The order of levels in a quadratic-plus-quartic potential in three dimensions

(a) A particle in three dimensions has H = −∇² + V with V = r⁴ − r²/2 (ħ²/2m = 1). Let E(n, ℓ) be the level with n radial nodes and angular momentum ℓ ≥ 0. Place E(1, 0) among the nodeless levels E(0, ℓ).
(b) As in (a), with V = 4r⁴ − r²/2.

Bounds are rounded outwards (lower ones down, upper ones up). Percentages come from the rounded numbers as printed.

(a) Sector ℓ = 0. Here ∇²ψ = ψ″ + 2ψ′/r, with weight r². The harmonic potential V₀ = 4r² has levels eₙ = 2(4n + 3). Since
  V − V₀ + 81/16 = r⁴ − 9r²/2 + 81/16 = (r² − 9/4)² ≥ 0
min–max gives E(1, 0) ≥ 14 − 81/16 = 143/16.

Take φ = e^(−r²) and the orthogonal χ = (r² − 3/4)φ. Matrix elements are taken as (g, Hh) = ∫(g′h′ + Vgh). Averaging over the normalized φ², ⟨rⁿ⁺²⟩/⟨rⁿ⟩ = (n + 3)/4, so ⟨r²⟩ = 3/4, ⟨r⁴⟩ = 15/16, ⟨r⁶⟩ = 105/64 and ⟨r⁸⟩ = 945/256. Then
  (φ, Hφ) = ⟨r⁴ + 7r²/2⟩ = 15/16 + 21/8 = 57/16
  (φ, Hχ) = ⟨r⁶ + 11r⁴/4 − 53r²/8⟩ = 105/64 + 165/64 − 159/32 = −3/4
  (χ, Hχ) = ⟨r⁸ + 2r⁶ − 203r⁴/16 + 383r²/32⟩ = 945/256 + 105/32 − 3045/256 + 1149/128 = 519/128
  ‖χ‖² = ⟨r⁴ − 3r²/2 + 9/16⟩ = 15/16 − 9/8 + 9/16 = 3/8
The Ritz values solve (E − 57/16)(E − 173/16) = 3/2, so E(0, 0) ≤ 115/16 − √((29/8)² + 3/2) = 115/16 − √937/8 < 3.37 and E(1, 0) ≤ 115/16 + √((29/8)² + 3/2) = 115/16 + √937/8 < 11.02.

Sector ℓ = 1, where ψ = rf(r) times a harmonic and the weight is r⁴. The state f = e^(−ar²/2) has ⟨rⁿ⁺²⟩/⟨rⁿ⟩ = (n + 5)/(2a), and kinetic energy 5a/2. So ⟨H⟩ = 5a/2 + 35/(4a²) − 5/(4a), which has a minimum near a = 1.83, and a = 2 gives E(0, 1) ≤ 5 + 35/16 − 5/8 = 105/16 < 6.57.

Sector ℓ = 3, where ψ = r³f(r) times a harmonic and the weight is r⁸. Here H ≥ inf U with U = V + div W − W² and div W = W′ + 8W/r. For W = 2r,
  div W = 18 and W² = 4r²
  U = r⁴ − 9r²/2 + 18
  U − 103/8 = r⁴ − 9r²/2 + 41/8 = (r² − 9/4)² + 1/16 ≥ 0
so E(0, 3) ≥ 103/8 > 12.87.

So E(0, 1) < E(1, 0) < E(0, 3), with 8.93 ≤ E(1, 0) ≤ 11.02, a width of 28% of its numerical height above E(0, 0). These bounds don't place E(0, 2). Numerically (uncertified), E(1, 0) ≈ 10.854, E(0, 0) ≈ 3.334, E(0, 1) ≈ 6.425, E(0, 2) ≈ 9.970 and E(0, 3) ≈ 13.880.

(b) Sector ℓ = 0. Here ∇²ψ = ψ″ + 2ψ′/r, with weight r². The harmonic potential V₀ = 9r² has levels eₙ = 3(4n + 3). Since
  V − V₀ + 17/3 = 4r⁴ − 19r²/2 + 17/3 = 4(r² − 19/16)² + 5/192 ≥ 0
min–max gives E(1, 0) ≥ 21 − 17/3 = 46/3.

Take φ = e^(−5r²/3) and the orthogonal χ = (r² − 9/20)φ. Averaging over the normalized φ², ⟨rⁿ⁺²⟩/⟨rⁿ⟩ = 3(n + 3)/20, so ⟨r²⟩ = 9/20, ⟨r⁴⟩ = 27/80, ⟨r⁶⟩ = 567/1600 and ⟨r⁸⟩ = 15309/32000. Then
  (φ, Hφ) = ⟨4r⁴ + 191r²/18⟩ = 27/20 + 191/40 = 49/8
  (φ, Hχ) = ⟨4r⁶ + 793r⁴/90 − 1373r²/120⟩ = 567/400 + 2379/800 − 4119/800 = −303/400
  (χ, Hχ) = ⟨4r⁸ + 631r⁶/90 − 3311r⁴/150 + 9719r²/800⟩ = 15309/8000 + 39753/16000 − 29799/4000 + 87471/16000 = 19323/8000
  ‖χ‖² = ⟨r⁴ − 9r²/10 + 81/400⟩ = 27/80 − 81/200 + 81/400 = 27/200
The Ritz values solve (E − 49/8)(E − 2147/120) = 10201/2400, so E(0, 0) ≤ 1441/120 − √((353/60)² + 10201/2400) < 5.78 and E(1, 0) ≤ 1441/120 + √((353/60)² + 10201/2400) < 18.25.

Sector ℓ = 1, where ψ = rf(r) times a harmonic and the weight is r⁴. The state f = e^(−ar²/2) has ⟨rⁿ⁺²⟩/⟨rⁿ⟩ = (n + 5)/(2a), and kinetic energy 5a/2. So ⟨H⟩ = 5a/2 + 35/a² − 5/(4a), which has a minimum near a = 2.98, and a = 3 gives E(0, 1) ≤ 15/2 + 35/9 − 5/12 = 395/36 < 10.98.

Sector ℓ = 3, where ψ = r³f(r) times a harmonic and the weight is r⁸. Here H ≥ inf U with U = V + div W − W² and div W = W′ + 8W/r. For W = 3r,
  div W = 27 and W² = 9r²
  U = 4r⁴ − 19r²/2 + 27
  U − 64/3 = 4r⁴ − 19r²/2 + 17/3 = 4(r² − 19/16)² + 5/192 ≥ 0
so E(0, 3) ≥ 64/3 > 21.33.

So E(0, 1) < E(1, 0) < E(0, 3), with 15.33 ≤ E(1, 0) ≤ 18.25, a width of 24% of its numerical height above E(0, 0). These bounds don't place E(0, 2). Numerically (uncertified), E(1, 0) ≈ 17.991, E(0, 0) ≈ 5.744, E(0, 1) ≈ 10.860, E(0, 2) ≈ 16.668 and E(0, 3) ≈ 23.039.